A sum of squares for the transverse-field Ising model on an open ladder of four rungs

Each site has a spin ½ with Pauli matrices X, Y, Z, and a string is a product of these. Enclose the lowest eigenvalue E₀ of
  (a) H = 4Z₁Z₂ + Z₁Z₃ + Z₂Z₄ + Z₃Z₄ + 3Z₃Z₅ + 3Z₄Z₆ + Z₅Z₆ + Z₅Z₇ + Z₆Z₈ + 4Z₇Z₈ − X₁ − X₂ − 5X₃ − 5X₄ − 5X₅ − 5X₆ − X₇ − X₈
  (b) H = Z₁Z₂ + Z₁Z₃ + Z₂Z₄ + Z₃Z₄ + Z₃Z₅ + Z₄Z₆ + Z₅Z₆ + Z₅Z₇ + Z₆Z₈ + Z₇Z₈ − 2X₁ − 2X₂ − 2X₃ − 2X₄ − 2X₅ − 2X₆ − 2X₇ − 2X₈

Bounds are rounded outwards (lower ones down, upper ones up). Unless stated otherwise, percentages come from the rounded numbers as printed.

(a) Giving each term its own lowest eigenvalue, E₀ ≥ −44. The aim is to write the energy as a constant plus squares A†A, whose means cannot be negative. H is unchanged by the site permutations (1 2)(3 4)(5 6)(7 8) and (1 7)(2 8)(3 5)(4 6). Average the ground state over the group that these generate, and write ≃ between operators that then have equal means. Then H ≃ 8Z₁Z₂ + 4Z₁Z₃ + 2Z₃Z₄ + 6Z₃Z₅ − 4X₁ − 20X₃. In A†A, two strings with real coefficients leave a cross term only if they commute, and a relative factor i reverses that. Take
  A₁ = 2 + 2Z₁Z₂ − X₂
    A₁² = 9 + 8Z₁Z₂ − 4X₂ ≃ 9 + 8Z₁Z₂ − 4X₁
  A₂ = 2Z₂ + Z₃ + 12Z₄ + 3Z₆ − 10iY₄
    A₂†A₂ = 258 + 4Z₂Z₃ + 48Z₂Z₄ + 12Z₂Z₆ + 24Z₃Z₄ + 6Z₃Z₆ + 72Z₄Z₆ − 240X₄ ≃ 258 + 4Z₁Z₄ + 48Z₁Z₃ + 12Z₁Z₅ + 24Z₃Z₄ + 6Z₃Z₆ + 72Z₃Z₅ − 240X₃
Let W = 12A₁² + A₂†A₂, and compare it with the energy term by term:
operator | coefficient in W | in 12H
Z₁Z₂ | 12·8 = 96 | 96
Z₁Z₃ | 48 | 48
Z₃Z₄ | 24 | 24
Z₃Z₅ | 72 | 72
X₁ | 12·(−4) = −48 | −48
X₃ | −240 | −240
Z₁Z₄ | 4 | 0
Z₁Z₅ | 12 | 0
Z₃Z₆ | 6 | 0
1 | 12·9 + 258 = 366 | 0
So 12H ≃ W − 366 − 4Z₁Z₄ − 12Z₁Z₅ − 6Z₃Z₆. As ⟨W⟩ ≥ 0 and no string's mean exceeds 1 in size, E₀ ≥ (−366 − 4 − 12 − 6)/12 = −97/3 ≥ −32.3334.

For an upper bound, take these blocks side by side (unnormalized, with Z = 1 on ↑):
  |↑↑⟩ + |↑↓⟩ + 7|↓↑⟩ + |↓↓⟩ on sites 1 and 2, with ⟨X₁⟩ = ⟨X₂⟩ = 4/13, ⟨Z₁⟩ = ⟨Z₁Z₂⟩ = −12/13, ⟨Z₂⟩ = 12/13
  |↑↑⟩ + 2|↑↓⟩ + |↓↑⟩ + |↓↓⟩ on sites 3 and 5, with ⟨X₃⟩ = ⟨X₅⟩ = 6/7, ⟨Z₃⟩ = 3/7, ⟨Z₅⟩ = ⟨Z₃Z₅⟩ = −3/7
  |↑↑⟩ + |↑↓⟩ + 2|↓↑⟩ + |↓↓⟩ on sites 4 and 6, with ⟨X₄⟩ = ⟨X₆⟩ = 6/7, ⟨Z₄⟩ = ⟨Z₄Z₆⟩ = −3/7, ⟨Z₆⟩ = 3/7
  |↑↑⟩ + 7|↑↓⟩ + |↓↑⟩ + |↓↓⟩ on sites 7 and 8, with ⟨X₇⟩ = ⟨X₈⟩ = 4/13, ⟨Z₇⟩ = 12/13, ⟨Z₈⟩ = ⟨Z₇Z₈⟩ = −12/13
A term's mean is the product of its parts' means in the blocks. This gives ⟨H⟩ = 4·(−12/13) + (−12/13)·(3/7) + (12/13)·(−3/7) + (3/7)·(−3/7) + 3·(−3/7) + 3·(−3/7) + (−3/7)·(3/7) + (−3/7)·(12/13) + (3/7)·(−12/13) + 4·(−12/13) − 4/13 − 4/13 − 5·(6/7) − 5·(6/7) − 5·(6/7) − 5·(6/7) − 4/13 − 4/13 ≤ −30.2794.

Hence −32.3334 ≤ E₀ ≤ −30.2794, a gap of 6.8% of the trial energy's depth below the spectrum's mean (at 0). Numerically (uncertified) E₀ ≈ −30.5736, so the lower bound has 86% of the slack. Of the unrounded lower bound's slack in the ground state, in shares rounded to add up, the squares in turn hold 10%, 14%, and the leftover terms 76%.

(b) Term by term, E₀ ≥ −26. Average as before. Then H ≃ 2Z₁Z₂ + 4Z₁Z₃ + 2Z₃Z₄ + 2Z₃Z₅ − 8X₁ − 8X₃. Take
  A₁ = 10 + Z₂Z₄ + 2Z₃Z₄ + 2Z₄Z₆ − 8X₄ − Z₁Z₄
    A₁² = 174 + 20Z₂Z₄ + 40Z₃Z₄ + 40Z₄Z₆ − 160X₄ − 20Z₁Z₄ + 4Z₂Z₃ + 4Z₂Z₆ − 2Z₁Z₂ + 8Z₃Z₆ − 4Z₁Z₃ − 4Z₁Z₆ ≃ 174 + 16Z₁Z₃ + 40Z₃Z₄ + 40Z₃Z₅ − 160X₃ − 16Z₁Z₄ + 4Z₁Z₅ − 2Z₁Z₂ + 8Z₃Z₆ − 4Z₁Z₆
  A₂ = 3Z₆ + 2Z₇ + 8Z₈ − 7iY₈
    A₂†A₂ = 126 + 12Z₆Z₇ + 48Z₆Z₈ + 32Z₇Z₈ − 112X₈ ≃ 126 + 12Z₁Z₄ + 48Z₁Z₃ + 32Z₁Z₂ − 112X₁
Let W = 3A₁² + 4A₂†A₂:
operator | in W | in 60H
Z₁Z₂ | 3·(−2) + 4·32 = 122 | 120
Z₁Z₃ | 3·16 + 4·48 = 240 | 240
Z₃Z₄ | 3·40 = 120 | 120
Z₃Z₅ | 3·40 = 120 | 120
X₁ | 4·(−112) = −448 | −480
X₃ | 3·(−160) = −480 | −480
Z₁Z₄ | 3·(−16) + 4·12 = 0 | 0
Z₁Z₅ | 3·4 = 12 | 0
Z₃Z₆ | 3·8 = 24 | 0
Z₁Z₆ | 3·(−4) = −12 | 0
1 | 3·174 + 4·126 = 1026 | 0
So 60H ≃ W − 1026 − 2Z₁Z₂ − 32X₁ − 12Z₁Z₅ − 24Z₃Z₆ + 12Z₁Z₆. Thus E₀ ≥ (−1026 − 2 − 32 − 12 − 24 − 12)/60 = −277/15 ≥ −18.4667.

For an upper bound, take these blocks side by side:
  |↑↑⟩ + |↑↓⟩ + 2|↓↑⟩ + |↓↓⟩ on sites 1 and 2, with ⟨X₁⟩ = ⟨X₂⟩ = 6/7, ⟨Z₁⟩ = ⟨Z₁Z₂⟩ = −3/7, ⟨Z₂⟩ = 3/7
  3|↑↑⟩ + 7|↑↓⟩ + 2|↓↑⟩ + 3|↓↓⟩ on sites 3 and 4, with ⟨X₃⟩ = ⟨X₄⟩ = 54/71, ⟨Z₃⟩ = 45/71, ⟨Z₄⟩ = −45/71, ⟨Z₃Z₄⟩ = −35/71
  2|↑↑⟩ + 2|↑↓⟩ + 5|↓↑⟩ + 3|↓↓⟩ on sites 5 and 7, with ⟨X₅⟩ = 16/21, ⟨Z₅⟩ = −13/21, ⟨X₇⟩ = 19/21, ⟨Z₇⟩ = 8/21, ⟨Z₅Z₇⟩ = −8/21
  3|↑↑⟩ + 5|↑↓⟩ + 2|↓↑⟩ + 2|↓↓⟩ on sites 6 and 8, with ⟨X₆⟩ = 16/21, ⟨Z₆⟩ = 13/21, ⟨X₈⟩ = 19/21, ⟨Z₈⟩ = ⟨Z₆Z₈⟩ = −8/21
This gives ⟨H⟩ = −3/7 + (−3/7)·(45/71) + (3/7)·(−45/71) − 35/71 + (45/71)·(−13/21) + (−45/71)·(13/21) + (−13/21)·(13/21) − 8/21 − 8/21 + (8/21)·(−8/21) − 2·(6/7) − 2·(6/7) − 2·(54/71) − 2·(54/71) − 2·(16/21) − 2·(16/21) − 2·(19/21) − 2·(19/21) ≤ −16.6772.

Hence −18.4667 ≤ E₀ ≤ −16.6772, a gap of 11% of the trial energy's depth below the spectrum's mean (at 0). Numerically E₀ ≈ −17.4397, so the lower bound has 57% of the slack. The squares hold 19%, 11%, and the leftover terms 70%.